Spectral gap of a quantum graph with twelve vertices and 15 wires

The wires are AB, AC, AH, BD, BJ, CF, CG, DE, DG, EI, EK, FH, FL, GI, HI of length 1. The Hamiltonian is −d²/dx², with ψ continuous and outgoing slopes that add up to zero at each vertex, so λ₁ = 0. Bound the gap λ₂. Does deleting a wire raise it or lower it?

Bounds are rounded outwards (lower ones down, upper ones up). Percentages and ratios come from the printed bounds.

Cutting BJ, EK or FL disconnects the graph, so rearrangement compares it only with an interval of the same length 15 (Nicaise): λ₂ ≥ π²/225 ≥ 0.0438.

From above, take ψ linear on each wire, with A = 3, B = −3, C = 5, D = −5, E = −8, F = 9, G = −1, H = 4, I = −2, J = −4, K = −10, L = 12.

wire | ℓ | ∫ψ′² | ∫ψ | ∫ψ²
AB | 1 | 36 | 0 | 3
AC | 1 | 4 | 4 | 49/3
AH | 1 | 1 | 7/2 | 37/3
BD | 1 | 4 | −4 | 49/3
BJ | 1 | 1 | −7/2 | 37/3
CF | 1 | 16 | 7 | 151/3
CG | 1 | 36 | 2 | 7
DE | 1 | 9 | −13/2 | 43
DG | 1 | 16 | −3 | 31/3
EI | 1 | 36 | −5 | 28
EK | 1 | 4 | −9 | 244/3
FH | 1 | 25 | 13/2 | 133/3
FL | 1 | 9 | 21/2 | 111
GI | 1 | 1 | −3/2 | 7/3
HI | 1 | 36 | 1 | 4
all | 15 | 234 | 2 | 442

With its mean removed, λ₂ ≤ 234/(442 − 2²/15) = 1755/3313 ≤ 0.5298.

On all such functions, ∫ψ′² − 0.51∫ψ² has the diagonal (2.49, 2.49, 2.49, 2.49, 2.49, 2.49, 2.49, 2.49, 2.49, 0.83, 0.83, 0.83) and the off-diagonals −1.085 for ℓ = 1. Of its pivots 2.49, 2.02, 1.91, 1.87, 1.86, 1.86, 0.494, −2.43, 7.25, 0.437, 0.300, 0.047, one is negative, so these functions' gap exceeds 0.51. The rest of a general ψ vanishes at the vertices, adds its energy without a cross term, and costs at least π². By Cauchy–Schwarz, 1/λ₂ ≤ 1/0.51 + 1/π², so λ₂ ≥ 0.4849. Dividing the wires into equal elements, the same two arguments give:

length | nodes | lower | upper | width/upper | time
1 | 12 | 0.499 | 0.527 | 5.3% | 2 ms
1/2 | 27 | 0.5033 | 0.5099 | 1.3% | 2 ms
1/4 | 57 | 0.5042 | 0.5059 | 0.34% | 4 ms
1/8 | 117 | 0.50449 | 0.50490 | 0.081% | 10 ms

On a wire of length ℓ, a solution of energy k² is fixed by its end values, which allows an exact count. The number of levels below k² is Σ⌊kℓ/π⌋ plus the number of negative Gaussian pivots of the vertex matrix with diagonal Σ cot kℓ and off-diagonals −1/sin kℓ.

Here every kℓ is below π, so only the pivots count.

k | pivots, A to L | count
0.71032 | 3.49, 2.81, 2.65, 2.60, 2.58, 2.58, 0.567, −5.03, 9.00, 0.586, 0.390, 6.4×10⁻⁵ | 1
0.71033 | 3.49, 2.81, 2.65, 2.60, 2.58, 2.58, 0.567, −5.03, 9.00, 0.586, 0.390, −2.5×10⁻⁶ | 2

The count alone gives 0.504554 ≤ λ₂ ≤ 0.504569, and its lower bound is 12 times the first one.

Deleting a wire removes both a connection and some length. The same count is repeated for each wire that lies on a loop.

deleted | trial ψ at its vertices | new λ₂ ≥ | new λ₂ ≤ | change of midpoint
AB | 3, −3 | 0.29224 | 0.29225 | −42%
CG | 5, −1 | 0.34619 | 0.34620 | −31%
EI | −8, −2 | 0.34051 | 0.34052 | −33%
HI | 4, −2 | 0.31766 | 0.31767 | −37%
FH | 9, 4 | 0.38144 | 0.38145 | −24%
CF | 5, 9 | 0.38990 | 0.38991 | −23%
DG | −5, −1 | 0.41542 | 0.41543 | −18%
DE | −5, −8 | 0.38402 | 0.38403 | −24%
AC | 3, 5 | 0.47311 | 0.47312 | −6.2%
BD | −3, −5 | 0.31612 | 0.31613 | −37%
AH | 3, 4 | 0.46842 | 0.46843 | −7.2%
GI | −1, −2 | 0.50143 | 0.50144 | −0.62%

Among these, the largest fall is 42%, for AB.